How much charge puts SiF²²⁺'s 1sσ level at −200?

An electron in ℝ³ has H = −½Δ − λ(14/r_A + 9/r_B) in atomic units, with A and B fixed 0.05 apart. 1sσ is the lowest level with axial angular momentum 0. We enclose the coupling λ at which its energy is −200.

Bounds are rounded outwards (lower ones down, upper ones up), and the denominator ⟨P·WP⟩ is rounded down. Gaps come from the printed bounds.

Put ξ = (r_A+r_B)/0.05, η = (r_B−r_A)/0.05 and ψ = e^(−0.5ξ)P(ξ,η). Times 2r_Ar_B, the equation becomes LP = λWP, with W = 1.15ξ + 0.25η ≥ 0.9 and
LP = −(ξ²−1)(P_ξξ − P_ξ) − 2ξ(P_ξ − 0.5P) − (1−η²)(P_ηη − 0.25P) + 2ηP_η.
L is symmetric for the weight e^(−ξ), under which ξ and η are independent, with ⟨ξ⟩ = 2, ⟨ξ²⟩ = 5, ⟨ξ³⟩ = 16, ⟨ξ⁴⟩ = 65, ⟨η²⟩ = 1/3, ⟨η⁴⟩ = 1/5, ⟨η⁶⟩ = 1/7 and ⟨η⁸⟩ = 1/9.

λ is the lowest eigenvalue of this problem, and Temple's bound needs a floor ρ under the second. The values of 1/λ are the eigenvalues of the attraction relative to −½Δ + 200. For one charge Z they are (1/20)Z times 1 (once), 1/2, 1/3, …, from hydrogen's levels at m = 0. By Weyl's inequality, the sum's second is at most A's second plus B's first. So 1/λ₂ ≤ (7/10)(1/2) + (9/20)(1), and ρ = 5/4 will do. Adding the two top ones already gives λ ≥ 20/23.

L acts as
L(1) = 0.25 + ξ − 0.25η²,
L(η) = 2.25η + ξη − 0.25η³,
L(η²) = −2 + 6.25η² + ξη² − 0.25η⁴,
L(ξ) = −1 − 1.75ξ + 2ξ² − 0.25ξη²,
so P = 46 + ξ + 6η + 2η² has LP = 6.5 + 44.25ξ + 13.5η + 2ξ² + 6ξη + η² + 1.75ξη² − 1.5η³ − 0.5η⁴ and WP = 52.9ξ + 11.5η + 1.15ξ² + 7.15ξη + 1.5η² + 2.3ξη² + 0.5η³.
Then ⟨P·LP⟩/⟨P·WP⟩ ≈ 5284.890/5641.573, the mean, is between 0.93677 and 0.93678, so λ ≤ 0.93678. The residual f = LP − 0.94WP is
6.5 − 5.476ξ + 2.69η + 0.919ξ² − 0.721ξη − 0.41η² − 0.412ξη² − 1.97η³ − 0.5η⁴.
Averaged over η, f² is about 40.140 − 70.980ξ + 43.210ξ² − 10.317ξ³ + 0.84456ξ⁴, and its exact coefficients give ⟨f²⟩ ≤ 4.05. The variance is at most ⟨f²/W⟩/⟨P·WP⟩, and W ≥ 0.9 puts that under 4.05/(0.9×5641.573) ≤ 0.000798. Temple's bound, mean − variance/(ρ − mean), is λ ≥ 0.93677 − 0.000798/(5/4 − 0.93678) ≥ 0.9342.

Goerisch's device recovers what W ≥ 0.9 wastes: for any polynomial w, ⟨f²/W⟩ ≤ 2⟨fw⟩ − ⟨Ww²⟩ + ⟨(f−Ww)²⟩/0.9. From 4.50 at w = 0, the best w of degrees (0,1) in ξ and η gives 4.36 (λ ≥ 0.93430), (1,2) gives 2.50 (λ ≥ 0.93535), (1,4) gives 2.45 (λ ≥ 0.93538), (2,6) gives 1.57 (λ ≥ 0.93588) and (4,8) gives 1.19 (λ ≥ 0.93609).

At w = 0, dropping any term but the 46 from 46 + ξ + 6η + 2η² leaves [0.909, 0.941] without 6η, [0.924, 0.938] without 2η² and [0.927, 0.938] without ξ.

Lehmann's method maximizes Temple's bound over all P of given degrees in ξ and η, still with ρ = 5/4. The small w has the same degrees as P, and the large w, which the gap refers to, one more in ξ and two more in η. Each row raises whichever degree turns out to help more.
degrees | λ ≥ (small w) | λ ≥ (large w) | λ ≤ | gap/λ | time
(0,0) | 0.898 | 0.919 | 0.943 | 2.6% | 3 ms
(0,1) | 0.9208 | 0.9287 | 0.9380 | 0.99% | 5 ms
(0,2) | 0.9307 | 0.9335 | 0.9375 | 0.43% | 9 ms
(1,2) | 0.93551 | 0.93600 | 0.93677 | 0.082% | 20 ms
(2,2) | 0.93634 | 0.93649 | 0.93671 | 0.023% | 40 ms
(3,2) | 0.936553 | 0.936616 | 0.936702 | 0.0092% | 60 ms
(4,2) | 0.936611 | 0.936652 | 0.936700 | 0.0051% | 0.1 s
(4,3) | 0.936666 | 0.936677 | 0.936699 | 0.0023% | 0.2 s
(5,3) | 0.9366853 | 0.9366896 | 0.9366977 | 0.00086% | 0.3 s

By scaling, charges 14 and 9 at the distance 0.05λ have the energy (−200)/λ². By the virial theorem, distance times energy falls as they part, so SiF²²⁺ at 0.05 has 1sσ below (−200)/0.936698 ≤ −213.5.